Band bottom of a square array of antidots with plane group p4

A particle in the infinite continuum has H = −∇²/(4π²) + V. The cell is spanned by perpendicular vectors of length 1. With centres in fractional coordinates, V = 15 in discs of radius 0.12 centred at (0.15, 0.7), (0.3, 0.15), (0.7, 0.85) and (0.85, 0.3); V = 8 in a disc of radius 0.09 centred at (1/2, 1/2); and V = 0 elsewhere. Bound its least energy E₀.

Bounds are rounded outwards (lower ones down, upper ones up), and each term in a sum's upper bound is rounded up. Percentage widths come from the printed numbers.

The discs fill f = 4×π×0.12² ≈ 0.180956 and π×0.09² ≈ 0.02545 of the cell. So ⟨V⟩ ≈ 2.9179, its variance is σ² ≈ 33.83, and 0 ≤ E₀ ≤ 2.92. Wave vectors are listed in the reciprocal basis, so exp(2πi G·r) is periodic for integers G = (h, j), and |G|² = h² + j². The ground state is periodic, and every wave but the constant has kinetic energy t = |G|² ≥ 1. Temple's bound fails, since 1 doesn't exceed ⟨V⟩. Capping all those t at 1 lowers H to 1 + V minus the projector on the constant. So E is a lower bound if 1 + V − E is positive, with harmonic mean at least 1. At E = 0.19 that mean is 1/(0.180956/15.81 + 0.02545/8.81 + 0.793594/0.81) ≈ 1.006.

The Fourier coefficients are V(G) = Σ V f F S, where F = 2J₁(x)/x at x = 2π|G| × radius, and S is the mean of exp(−2πi G·r) over the centres. Let w sum |V(G)|² over a set of equivalent G, so that by Parseval the w total σ². Off the constant, H ≥ t, so by the Schur complement any E below 1 with Σ w/(t − E) ≤ ⟨V⟩ − E is a lower bound. Try E = −1.4, with F and w calculated from unrounded values:

G | count | t | x | F | S | w | w/(t + 1.4) ≤
(1, 0) | 4 | 1 | 0.75, 0.57 | 0.931, 0.961 | 0.139, −1 | 0.09801 | 0.041
(1, 1) | 4 | 2 | 1.07, 0.80 | 0.864, 0.922 | −0.182, 1 | 0.2275 | 0.067
(2, 0) | 4 | 4 | 1.51, 1.13 | 0.741, 0.848 | −0.559, 1 | 3.6277 | 0.672
(2, 1) | 4 | 5 | 1.69, 1.26 | 0.684, 0.813 | 0.5, −1 | 2.3305 | 0.365
(1, 2) | 4 | 5 | 1.69, 1.26 | 0.684, 0.813 | −0.880, −1 | 12.964 | 2.026
(2, 2) | 4 | 8 | 2.13, 1.60 | 0.530, 0.713 | 0.25, 1 | 1.018 | 0.109
(3, 0) | 4 | 9 | 2.26, 1.70 | 0.483, 0.681 | −0.071, −1 | 0.2148 | 0.021
(3, 1) | 4 | 10 | 2.38, 1.79 | 0.439, 0.650 | 0.769, 1 | 4.4054 | 0.387
(1, 3) | 4 | 10 | 2.38, 1.79 | 0.439, 0.650 | 0, 1 | 0.07007 | 0.007

The remaining 8.874, or 26% of σ², has t ≥ 13 and adds at most 0.617. The total, 4.312, is under ⟨V⟩ − E ≥ 4.317, so E₀ ≥ −1.4, which is worse than 0.19, and even than min V.

Now keep all waves below t = Λ, and write [g] for a function's matrix in them. Schur's bound subtracts ([V²] − [V]²)/(Λ − E) from [V]. Capping the kinetic energy at Λ replaces [V] by [1/(Λ + V − E)]⁻¹ − Λ + E, since a positive g is at least [1/g]⁻¹. Either way, E is a lower bound if t plus that matrix has no eigenvalue below E.

waves | Λ | Ritz (upper) | Schur | capped | width/(⟨V⟩ − E₀) | time
1 | 1 | 2.92 | −3.94 | 0.19 | 147% | 5 ms
9 | 4 | 2.11 | −2.48 | 0.66 | 78% | 6 ms
21 | 8 | 1.18 | 0.36 | 0.88 | 16% | 7 ms
69 | 25 | 1.093 | 0.966 | 1.008 | 4.6% | 14 ms
193 | 64 | 1.066 | 1.042 | 1.045 | 1.1% | 59 ms
593 | 193 | 1.0614 | 1.0565 | 1.0567 | 0.25% | 0.7 s

So 1.0567 ≤ E₀ ≤ 1.0614. From 69 waves on, the width falls about as Λ^−1.4. The Ritz state has kinetic energy 0.67, and 2.1% and 0.93% of its weight in the two sets of discs, which fill 18% and 2.5%.

Second-order perturbation theory has Σw/t ≈ 0.0980 + 0.1138 + 0.9069 + 0.4661 + 2.5928 + 0.1273 + 0.0239 + 0.4405 + 0.0070, plus at most 0.683. Its energy, in [−2.55, −1.85], is provably too low.

At other strengths:

V scaled by | ⟨V⟩ | capped, one wave | E₀ from 193 waves
−1 | −2.92 | −14.20 | [−9.649, −9.552]
0.25 | 0.73 | 0.16 | [0.505, 0.508]
1 | 2.92 | 0.19 | [1.045, 1.066]
4 | 11.67 | 0.20 | [1.451, 1.542]